Delsarte–Yudin and Cohn–Woo three-point bounds for 16 particles on the sphere S³ with the Gaussian core exp(−3r²)

N = 16 classical particles lie on the unit sphere in ℝ⁴, and r is the chord between two. The energy E sums exp(−3r²) over all 120 pairs, and E₀ is its minimum.

Bounds are rounded outwards (lower ones down, upper ones up). The percentages that pairs and triples leave or close come from the printed bounds.

With t = x·y = 1 − r²/2, a pair has f(t) = exp(6t − 6). The zonal polynomials of S³ are P₁ = t, P₂ = (4t² − 1)/3, P₃ = 2t³ − t, P₄ = (16t⁴ − 12t² + 1)/5, P₅ = (16t⁵ − 16t³ + 3t)/3, … By the addition theorem, each structure factor S_k = 1 + (1/8) Σ_pairs P_k(t) is a sum of squares. For h = Σ c_k P_k,
E = 128 c₀ − 8 h(1) + Σ_pairs (f − h) + 8 Σ_(k≥1) c_k S_k,
so E₀ ≥ 128 c₀ − 8 h(1) if h ≤ f and c₁, c₂, … ≥ 0.

Where should h touch f? The uniform moments are ⟨t^j⟩ = 0, 1/4, 0, 1/8, 0, … If S₁ to S_m vanished, a particle's 15 partners would have Σ t^j = 16⟨t^j⟩ − 1 = −1, 3, −1, 1, −1, … up to j = m. Rule m, the Gauss or Radau quadrature for these sums, puts w partners at each root t of a polynomial. As f's derivatives are nonnegative, its Hermite interpolant there is an h ≤ f. Each has c_k ≥ 0, and proves E₀ ≥ 8 Σ w f. The last column is the rule's own 1 + Σ w P_(m+1)(t), which no real configuration can make negative. All entries are calculated from the unrounded t and w.
m | polynomial | t (w) | f(t) | lower bound | S_(m+1)
1 | 15t + 1 | −1/15 (15) | 0.001662 | 0.19 | −3.9
2 | (t + 1)(7t − 1) | −1 (2.75), 1/7 (12.25) | 6.144×10⁻⁶, 0.005841 | 0.572 | −3.4
3 | 11t² + 3t − 2 | −0.584 (6.33), 0.311 (8.67) | 7.454×10⁻⁵, 0.01605 | 1.116 | −0.58
4 | (t + 1)(6t² + t − 1) | −1 (0.5), −1/2 (6.4), 1/3 (8.1) | 6.144×10⁻⁶, 0.0001234, 0.01832 | 1.1931 | 1.8
At m = 5, 2t³ + 6t² + t − 1 has a root outside (−1, 1). Rule 4 has S₆ = 3.3, S₇ = −0.74, S₈ = 0.55, S₉ = 0.92, S₁₀ = 1.6. Imposing S_k ≥ 0 up to k = 18 gives 1.2018.

For an explicit h of degree 4, round the nodes to −1, −0.5, −0.5, 0.3, 0.3 (doubled where h is tangent). Calculated unrounded and shown to 6 decimals, f's divided differences are
order 0: 0.000006, 0.000123, 0.000123, 0.014996, 0.014996
order 1: 0.000235, 0.00074, 0.01859, 0.089973
order 2: 0.001012, 0.022312, 0.089229
order 3: 0.016385, 0.083646
order 4: 0.051739
h = 0.000006 + 0.000235(t + 1) + 0.001012(t + 1)(t + 0.5) + 0.016385(t + 1)(t + 0.5)² + 0.051739(t + 1)(t + 0.5)²(t − 0.3)
= 0.000962 + 0.015766t + 0.067412t² + 0.104342t³ + 0.051739t⁴
= 0.024283 + 0.067937 P₁ + 0.079663 P₂ + 0.052171 P₃ + 0.016169 P₄.
Here f − h = (t + 1)(t + 0.5)²(t − 0.3)² f⁽⁵⁾(ξ)/120 ≥ 0, h(1) = 0.24022 and E₀ ≥ 1.186.

Could real particles follow rule 4? Call its shells A, B, C. The polynomials ℓ_a = Σ ℓ_ak P_k that are 1 on shell a and 0 on the others are 0.125 + 0.25 P₁ + 1.125 P₂, 0.2 − 1.6 P₁ − 1.8 P₂, 0.675 + 1.35 P₁ + 0.675 P₂. Sums of their products would be uniform averages, so a pair in shell c, at t, would carry 16 Σ ℓ_ak ℓ_bk P_k(t)/n_k − ℓ_a(1)δ_bc − ℓ_b(1)δ_ac triangles with the other sides a and b, where n_k = 1, 4, 9 counts harmonics. The table uses the unrounded t and ℓ, and takes each triangle on one of its sides.
ab on c | Gram determinant | count
AA on A | −4 | −0.75
AB on A | −2.25 | 1.6
AC on A | −0.444 | −1.35
BB on A | −1 | −3.84
BC on A | −0.028 | 8.64
CC on A | −0.444 | 0.81
BB on B | 0 | 1.92
BC on B | 0.556 | 3.78
CC on B | 0.417 | 3.645
CC on C | 0.741 | 4.17
The count is negative for AA on A, AC on A and BB on A. The count is positive, although a negative determinant forbids the triangle, for AB on A, BC on A and CC on A.

For three distinct particles x, y, z let u = x·y, v = x·z, p = y·z − uv and q = (1 − u²)(1 − v²). The zonal polynomials of the azimuths about x become Q₀ = 1, Q₁ = p, Q₂ = (3p² − q)/2, Q₃ = (5p³ − 3pq)/2, Q₄ = (35p⁴ − 30p²q + 3q²)/8, Q₅ = (63p⁵ − 70p³q + 15pq²)/8, … Averaged over triples, M_k[i, j] = 14⟨u^i v^j Q_k⟩ + ⟨u^(i+j) (1 − u²)^k⟩ is positive semidefinite, by the same addition theorem, and the Gram determinant requires q ≥ p². A semidefinite program adds this up to total degree D, and interval arithmetic verifies its bound.
D | moments | nearest shells t (w) with w > 0.06, uncertified | lower bound | seconds
8 | 40 | −1 (0.3), −0.76 (1.4), −0.44 (5.4), 0.29 (2.2), 0.35 (5.7) | 1.2157 | 0.1
10 | 66 | −0.98 (0.2), −0.78 (1), −0.5 (4.7), −0.17 (1.3), 0.34 (7.6) | 1.2345 | 0.6
12 | 101 | …, −0.72 (1.7), −0.5 (3.6), −0.24 (1.7), 0.18 (0.9), 0.36 (6.9) | 1.2390 | 2.0
14 | 146 | …, −0.59 (2.8), −0.36 (2.9), 0.004 (0.5), 0.26 (2.2), 0.37 (5.5) | 1.2430 | 2.8
16 | 203 | …, −0.45 (3.5), −0.24 (1), 0.13 (0.7), 0.33 (5), 0.39 (2.2) | 1.2461 | 7.7
At D = 16 the partners aren't all resolved into sharp shells. Each t is a group's mean, and the rms spread about the means is 0.05.

The best of 1000 numerical descents has, numerically, 4 kinds of site (8 + 6 + 1 + 1). Its pairs lie at t = −1 (×1), −0.785 (×4), −0.634 (×24), −0.620 (×3), −0.436 (×6), −0.328 (×8), −0.190 (×12), 0.190 (×12), 0.328 (×8), 0.348 (×24), 0.405 (×12), 0.436 (×6), where f = 6.144×10⁻⁶, 2.238×10⁻⁵, 5.526×10⁻⁵, 6.017×10⁻⁵, 0.0001811, 0.0003460, 0.0007941, 0.007757, 0.01776, 0.01996, 0.02818, 0.03392 (at the unrounded t). Its verified energy gives 1.2461 ≤ E₀ ≤ 1.2710. Pairs alone leave 5.4% of the upper bound. Triples close 20.1% of that at D = 8, 47.3% at D = 10, 53.8% at D = 12, 59.5% at D = 14 and 64.0% at D = 16, leaving 2.0%.

At D = 10 the gain over pairs (uncertified) falls to 86% without M₀, 13% without M₁, 45% without M₂ and 27% without M₃. It stays above 95% without any one of q ≥ p², M₄ and M₅. At D = 16, S₁ to S₈ are 0.00022, 0.0015, 0.00032, 0.057, 2.1, 2.3, 0.28, 0.46 in the relaxed optimum and 5.4×10⁻⁶, 7.0×10⁻⁷, 0.012, 0.063, 2.2, 1.9, 0.48, 0.68 in the trial. On the trial, the certificate's slack comes from penalized triangles (38%), M₀ (22%), M₃ (20%), M₂ (7%), M₁ (7%) and smaller terms (6%).